⁶⁴Ge in Elliott's model with pairing: Casimir bounds

⁶⁴Ge is modelled as twelve protons and twelve neutrons in the pf shell, a finite basis of ten oscillator orbitals, outside ⁴⁰Ca. In MeV,
H = −0.01 Q·Q − 0.2 P,
where Q = Σ √(16π/5) r²Y₂ is Elliott's quadrupole operator within the shell (oscillator length 1), and P is isovector pairing, which has the eigenvalue 10 on one fully coherent L = S = 0 pair. Bound the ground-state energy E.

After allowing for any numerical error, bounds are rounded outwards (lower ones down, upper ones up). Gaps come from the printed numbers.

E is at least the sum of the terms' separate minima, which group theory bounds. Q·Q = 4C − 3L(L + 1) ≤ 4C, with the SU(3) Casimir C = λ² + μ² + λμ + 3λ + 3μ. The orbital symmetry is a Young diagram of 24 boxes, with at most four columns (for the four spin–isospin states). Its greatest C comes from giving its rows to orbitals (n_z, n_x, n_y) in an extreme order, with λ = Σ(n_z − n_x) and μ = Σ(n_x − n_y). For [4 4 4 4 4 4],
4·(3,0,0) + 4·(2,1,0) + 4·(2,0,1) + 4·(1,2,0) + 4·(1,1,1) + 4·(0,3,0) = (36, 28, 8), so (λ, μ) = (8, 20) and C = 708.
Another order gives 4·(3,0,0) + 4·(2,1,0) + 4·(2,0,1) + 4·(1,2,0) + 4·(1,1,1) + 4·(1,0,2) = (40, 16, 16), so (λ, μ) = (24, 0) and C = 648.
The best eight of the 48 diagrams are:
diagram | quanta | (λ, μ) | C | −0.04 C
[4 4 4 4 4 4] | (36, 28, 8) | (8, 20) | 708 | −28.32
[4 4 4 4 4 3 1] | 4·(3,0,0) + 4·(2,1,0) + 4·(1,2,0) + 4·(2,0,1) + 4·(0,3,0) + 3·(1,1,1) + (0,2,1) = (35, 29, 8) | (6, 21) | 684 | −27.36
[4 4 4 4 4 2 2] | 4·(3,0,0) + 4·(2,1,0) + 4·(1,2,0) + 4·(2,0,1) + 4·(0,3,0) + 2·(1,1,1) + 2·(0,2,1) = (34, 30, 8) | (4, 22) | 666 | −26.64
[4 4 4 4 3 3 2] | 4·(3,0,0) + 4·(2,1,0) + 4·(1,2,0) + 4·(0,3,0) + 3·(2,0,1) + 3·(1,1,1) + 2·(0,2,1) = (33, 31, 8) | (2, 23) | 654 | −26.16
[4 4 4 4 4 2 1 1] | 4·(3,0,0) + 4·(2,1,0) + 4·(1,2,0) + 4·(2,0,1) + 4·(0,3,0) + 2·(1,1,1) + (0,2,1) + (1,0,2) = (35, 28, 9) | (7, 19) | 621 | −24.84
[4 4 4 4 3 3 1 1] | 4·(3,0,0) + 4·(2,1,0) + 4·(1,2,0) + 4·(0,3,0) + 3·(2,0,1) + 3·(1,1,1) + (0,2,1) + (1,0,2) = (34, 29, 9) | (5, 20) | 600 | −24
[4 4 4 4 3 2 2 1] | 4·(3,0,0) + 4·(2,1,0) + 4·(1,2,0) + 4·(0,3,0) + 3·(2,0,1) + 2·(1,1,1) + 2·(0,2,1) + (1,0,2) = (33, 30, 9) | (3, 21) | 585 | −23.4
[4 4 4 3 3 3 3] | 4·(3,0,0) + 4·(2,1,0) + 4·(1,2,0) + 3·(2,0,1) + 3·(0,3,0) + 3·(1,1,1) + 3·(0,2,1) = (33, 30, 9) | (3, 21) | 585 | −23.4

The SO(5) quasi-spin Casimir gives P = (24 − v)(22 − v)/8 + [t(t + 1) − T(T + 1)]/2, when v nucleons of isospin t are unpaired. For T ≥ 0, its greatest values are 66 at (v, t, T) = (0, 0, 0), 63 at (0, 0, 2), 56 at (0, 0, 4), 56 at (2, 1, 0) and 55 at (2, 1, 1). Together, E ≥ −28.32 − 0.2·66 = −41.52 MeV.

The density-matrix conditions DQG (⟨O†O⟩ ≥ 0 for O quadratic in the nucleon operators) and T1, T2 (⟨O†O + OO†⟩ ≥ 0 for cubic O) treat the terms together. The caps Q·Q ≤ 2832 and P ≤ 66 can be added to them. Gaps to the best upper bound are shares of the quadrupole energy's cap, 28.32 MeV, and the relaxations' means are uncertified.
method | bound | gap | ⟨Q·Q⟩ | ⟨P⟩ | time
separate minima | ≥ −41.52 | 40% | – | – | –
DQG | ≥ −56.44 | 92% | 4369.54 | 63.68 | 0.2 s
DQG, caps | ≥ −41.52 | 40% | 2832.00 | 66.00 | 0.2 s
DQG, T1, T2 | ≥ −36.74 | 23% | 2874.55 | 39.93 | 29 s
DQG, T1, T2, caps | ≥ −36.69 | 23% | 2832.00 | 41.84 | 37 s
Hartree–Fock | ≤ −30.27 | – | 2667.96 | 18.00 | 0.3 s

The DQG optimum exceeds Q·Q's cap by 1537.54. Adding one cap alone raises its bound to −41.53 for Q·Q, and the other changes nothing to these digits. With T1 and T2, the optimum exceeds Q·Q's cap by 42.55. In the best trial state, the terms fall short of their caps by 0.01·(2832 − 2667.96) ≈ 1.64 MeV (Q·Q) and 0.2·(66 − 18.00) ≈ 9.60 MeV (P). In all, −36.69 ≤ E ≤ −30.27 MeV, with the lower bound from the row for DQG, T1, T2 and caps, whose own certificate isn't printed. Since no other term can pass its cap, the ground state has ⟨Q·Q⟩ ≥ (30.27 − 0.2·66)/0.01 ≥ 1707.